Moment bounds for a ligand-bridged ring of ions of spin 1, 1/2 and 1/2, with a hole

The cluster has seven orbitals and nine electrons, with model parameters in eV:
- ion A: orbitals d₁ and d₂ at ε = −1.4; U = 4, J = 0.8
- ligands L, M and P: orbital p at ε = 0; no interaction
- ions B and C: orbital d₁ at ε = 1; U = 4
Each atom has Σ εᵢnᵢ + U Σ nᵢ↑nᵢ↓, plus Kanamori's (U − 5J/2)nᵢnⱼ − 2J Sᵢ·Sⱼ + J(c†ᵢ↑c†ᵢ↓cⱼ↓cⱼ↑ + h.c.) for each pair of its orbitals. The hopping −t Σσ (c†ᵢσ cⱼσ + h.c.) has t = 0.6 for A(d₁)–L(p), B(d₁)–L(p), B(d₁)–M(p), C(d₁)–M(p), C(d₁)–P(p) and A(d₁)–P(p); t = −0.3 for L(p)–M(p), M(p)–P(p) and P(p)–L(p).

E(S) is this finite model's lowest energy with total spin S, measured from −0.2 eV, the rounded minimum without hopping. Do high-degree operators on single atoms or bilinears between atoms give the better lower bound?

Bounds are rounded outwards (lower ones down, upper ones up). Gaps and percentages come from the printed numbers, and those marked ≤ are rounded up.

Writing n(s) for n electrons with spin s, the interacting atoms have these lowest energies at and near their fillings:
- A: 1(1/2) at −1.4; 2(0) at 0.4; 2(1) at −1.2; 3(1/2) at 3.8
- B and C: 0(0) at 0; 1(1/2) at 1; 2(0) at 6

Without hopping, a lowest state has 2(1) on A, 2(0) on L, 0(0) on B, 2(0) on M, 1(1/2) on C and 2(0) on P, at −1.2 + 1. With it, numerical eigenvectors give E(1/2) ≤ −1.49493, E(3/2) ≤ −1.56124 and E(5/2) ≤ 0.2659. For certified lower bounds we minimize ⟨H⟩ over symmetric moments that make ⟨X†Y⟩ positive semidefinite for X and Y in one list for the whole cluster, in a state annihilated by Σnᵢ − 9, by the total Sᶻ − S and S⁺, and by operators that lead to an impossible sector. The list always has 1, c, c† and the bilinears within each atom.

One route adds the bilinears between atoms, which gives the D, Q and G conditions. The other makes each interacting atom's density matrix positive, and adds the spin-½ parts of its cubic operators c†cc and quintic ones c†c†ccc, with adjoints, in which just one orbital, a hopping one, appears an odd number of times. For example, with A's orbitals numbered in order, the commutator of c₁↑ with that atom's energy is −1.4c₁↑ + 4n₁↓c₁↑ + 1.6n₂↑c₁↑ + 2.4n₂↓c₁↑ − 0.8S⁻₂c₁↓ + 0.8c†₁↓c₂↓c₂↑. Spin dressing adds Sᶻc↑ + S⁻c↓, with an ion's spin and another atom's hopping electron.

constraints | moments for each S | seconds | E(1/2) ≥ | E(3/2) ≥ | gap/|E(3/2)|
atomic density matrices | 114, 114 | 0.1 | −2.495 | −2.389 | 53%
those + cubic | 158, 158 | 0.1 | −1.888 | −1.6049 | 2.8%
those + cubic + quintic | 190, 190 | 0.1 | −1.885 | −1.6048 | 2.8%
DQG | 595, 595 | 1.6 | −1.5049 | −1.56125 | ≤0.01%
DQG + atomic density matrices | 600, 600 | 2.1 | −1.5047 | −1.56125 | ≤0.01%
both routes | 642, 642 | 2.4 | −1.5038 | −1.56125 | ≤0.01%
both + spin dressing | 860, 860 | 3.8 | −1.5010 | −1.56125 | ≤0.01%

For the quartet, which hopping takes down to −1.56 eV, DQG ends within 0.01 meV, while the atomic route leaves 43.56 meV. The trial states put the doublet 66.31 meV above the quartet, and the table proves at least 60.24 meV. These are some uncertified optimal moments for S = 3/2, each rounded on its own, where a hop is Σσ (c†c + h.c.).

mean of | first row | with cubic | DQG | last row | trial state, symmetrized
electrons in A(d₁) | 1.000 | 0.981 | 0.979 | 0.979 | 0.979
electrons in A(d₂) | 1.000 | 1.000 | 1.000 | 1.000 | 1.000
electrons in L(p) | 1.679 | 1.826 | 1.841 | 1.841 | 1.841
electrons in B(d₁) | 1.000 | 0.806 | 0.786 | 0.786 | 0.786
electrons in M(p) | 1.643 | 1.755 | 1.768 | 1.768 | 1.768
spin squared on A | 1.917 | 1.906 | 1.903 | 1.903 | 1.903
spin squared on B | 0.750 | 0.575 | 0.555 | 0.555 | 0.555
hop A(d₁)–L(p) | 0.747 | 0.397 | 0.387 | 0.387 | 0.387
hop L(p)–B(d₁) | 0.903 | 0.688 | 0.674 | 0.674 | 0.674
hop L(p)–M(p) | −0.477 | −0.363 | −0.339 | −0.339 | −0.339
hop L(p)–P(p) | −0.401 | −0.277 | −0.257 | −0.257 | −0.257
spin product of A and B | 0.108 | 0.267 | 0.308 | 0.308 | 0.308

Scaling every hopping changes the comparison as follows.

S | factor | E(S) ≤ | with cubic | gap | DQG | gap
1/2 | 0.25 | −0.13234 | −0.1654 | 25% | −0.13277 | 0.32%
1/2 | 0.5 | −0.4786 | −0.613 | 28% | −0.4812 | 0.54%
1/2 | 2 | −4.1871 | −4.919 | 17% | −4.2089 | 0.52%
1/2 | 4 | −10.9007 | −11.936 | 9.5% | −10.9217 | 0.19%
3/2 | 0.25 | −0.13355 | −0.1349 | 1.0% | −0.13356 | ≤0.01%
3/2 | 0.5 | −0.49110 | −0.5024 | 2.3% | −0.49111 | ≤0.01%
3/2 | 2 | −4.38102 | −4.4443 | 1.4% | −4.38103 | ≤0.01%
3/2 | 4 | −11.21733 | −11.2580 | 0.36% | −11.21734 | ≤0.01%